The equation of state of the Hubbard model on the kagome lattice

Spin-½ electrons move on an infinite two-dimensional lattice with sites A, B and C in each cell. Each cell's bonds, with the far end's cell offset in brackets, are A–B, A–C, B–C, B–A(1,0), C–A(0,1), B–C(1,−1). Each site has four bonds.

  H = −Σ_bonds t T_ij + Σ_sites U d_i,

with T_ij = Σ_σ (c†_iσ c_jσ + h.c.), n_i = n_i↑ + n_i↓ and d_i = n_i↑ n_i↓. Here t = 1 and U = 5. Let e(n) be the ground-state energy per site at n electrons per site. What do bounds on it prove about the chemical potential, the charge gap at n = 4/3 and phase separation?

Bounds are rounded outwards (lower ones down, upper ones up), the lines' intercepts down and trial values Φ up. Percentages come from the printed numbers.

Lower bounds come from Anderson's argument. In a symmetry-averaged state equivalent terms have equal means, so one cell of H − μ Σ n_i has the same mean as any cluster operator h with the same total coefficient for each type of term. That mean is at least the lowest level of h over all particle numbers. All sites are equivalent. The coefficients are optimized on the sites A00 B00 C00 A01, and then on A01 B01 C01 A02 C10 A11 B11 C11, in 7 s a point. Sites are named by position, so B10 is site B of cell (1,0). Upper bounds are from mean-field states or strips in matrix-product states of bond dimension up to 64. The gap between the two is given relative to the energy that the upper bound gains over uncorrelated sites, filled at random so as to minimize just the on-site terms.

At n = 4/3, with sites numbered from 1 as listed, the coefficients on four sites, at μ = 6.29, round to
  h = −1.51 T_12 − 3.95(T_13 + T_23)/2 − 0.54 T_34 + 2.08(d_1 + d_2)/2 + 9.33 d_3 + 3.59 d_4 − 5(n_1 + n_2)/2 − 10.23 n_3 − 3.64 n_4.
With 0, 1, 2, … electrons the lowest levels are about 0.00, −11.33, −18.09, −21.71, −23.41, −23.988, −23.992, −23.94, −22.74. The proved minimum gives e ≥ [−23.9925 + 6.29 × 4]/3 ≥ 0.389. A separate certificate, not shown, has less rounded coefficients, and its own minimum over all particle numbers gives 0.390.

The table's other lower bounds, including all those on 8 sites, come from separate certificates that are not shown. Unless stated otherwise, what follows uses the better lower bound in each row. Each certificate holds at every density, as a line of slope μ below e(n).
n | lower bound, 4 sites | lower bound, 8 sites | upper bound | uncorrelated sites | gap | the better bound's line
1/3 | −1.262 | −1.147 | −0.923 | 0 | 24% | −0.448 − 2.099n
2/3 | −1.761 | −1.488 | −1.208 | 0 | 23% | −1.606 + 0.177n
1 | −1.102 | −0.975 | −0.636 | 0 | 53% | −3.985 + 3.01n
4/3 | 0.390 | 0.545 | 0.753 | 1.667 | 23% | −6.839 + 5.538n
5/3 | 2.666 | 2.666 | 2.667 | 3.333 | 0.15% | −9.001 + 7n
Exactly, e(0) = 0 and e(2) = 5.

Since e is convex, its slopes on either side of n lie between those of any chords to a lower and a higher density. The best chords give:
  n = 1/3: μ ≥ (−1.147 − 0)/(1/3) ≥ −3.45 and μ ≤ (−1.208 + 1.147)/(1/3) ≤ −0.18
  n = 2/3: μ ≥ (−1.488 + 0.923)/(1/3) ≥ −1.70 and μ ≤ (−0.636 + 1.488)/(1/3) ≤ 2.56
  n = 1: μ ≥ (−0.975 + 1.208)/(1/3) ≥ 0.69 and μ ≤ (0.753 + 0.975)/(1/3) ≤ 5.19
  n = 4/3: μ ≥ (0.545 + 0.636)/(1/3) ≥ 3.54 and μ ≤ (2.667 − 0.545)/(1/3) ≤ 6.37
  n = 5/3: μ ≥ (2.666 − 0.753)/(1/3) ≥ 5.73 and μ ≤ (5 − 2.666)/(1/3) ≤ 7.01
The charge gap at n = 4/3, the jump of the slope, is at most 6.37 − 3.54 = 2.83. Chords cannot show that it is positive.

If two densities coexist, e is linear between them. That rules out these pairs, and any that enclose them:
  0 and 2/3: mixed with weights 1/2 and 1/2, they have energy at least −0.744, but e(1/3) ≤ −0.923;
  1/3 and 1: mixed with weights 1/2 and 1/2, they have energy at least −1.061, but e(2/3) ≤ −1.208;
  2/3 and 4/3: mixed with weights 1/2 and 1/2, they have energy at least −0.472, but e(1) ≤ −0.636;
  1 and 5/3: mixed with weights 1/2 and 1/2, they have energy at least 0.845, but e(4/3) ≤ 0.753;
  4/3 and 2: mixed with weights 1/2 and 1/2, they have energy at least 2.772, but e(5/3) ≤ 2.667.

At a given μ the density minimizes e − μn. A line a + sn and a trial value Φ of e − μn then require a + (s − μ)n ≤ Φ.
  At μ = −0.5 the state with n = 2/3 reaches −0.874, so n ≥ (−0.874 + 0.448)/(−2.099 + 0.5) ≥ 0.26 and n ≤ (−0.874 + 3.985)/(3.01 + 0.5) ≤ 0.89.
  At μ = 1.5 the state with n = 2/3 reaches −2.208, so n ≥ (−2.208 + 0.448)/(−2.099 − 1.5) ≥ 0.48 and n ≤ (−2.208 + 6.839)/(5.538 − 1.5) ≤ 1.15.
  At μ = 3.5 the state with n = 1 reaches −4.136, so n ≥ (−4.136 + 1.606)/(0.177 − 3.5) ≥ 0.76 and n ≤ (−4.136 + 6.839)/(5.538 − 3.5) ≤ 1.33.
  At μ = 5 the state with n = 4/3 reaches −5.913, so n ≥ (−5.913 + 3.985)/(3.01 − 5) ≥ 0.96 and n ≤ (−5.913 + 9.001)/(7 − 5) ≤ 1.55.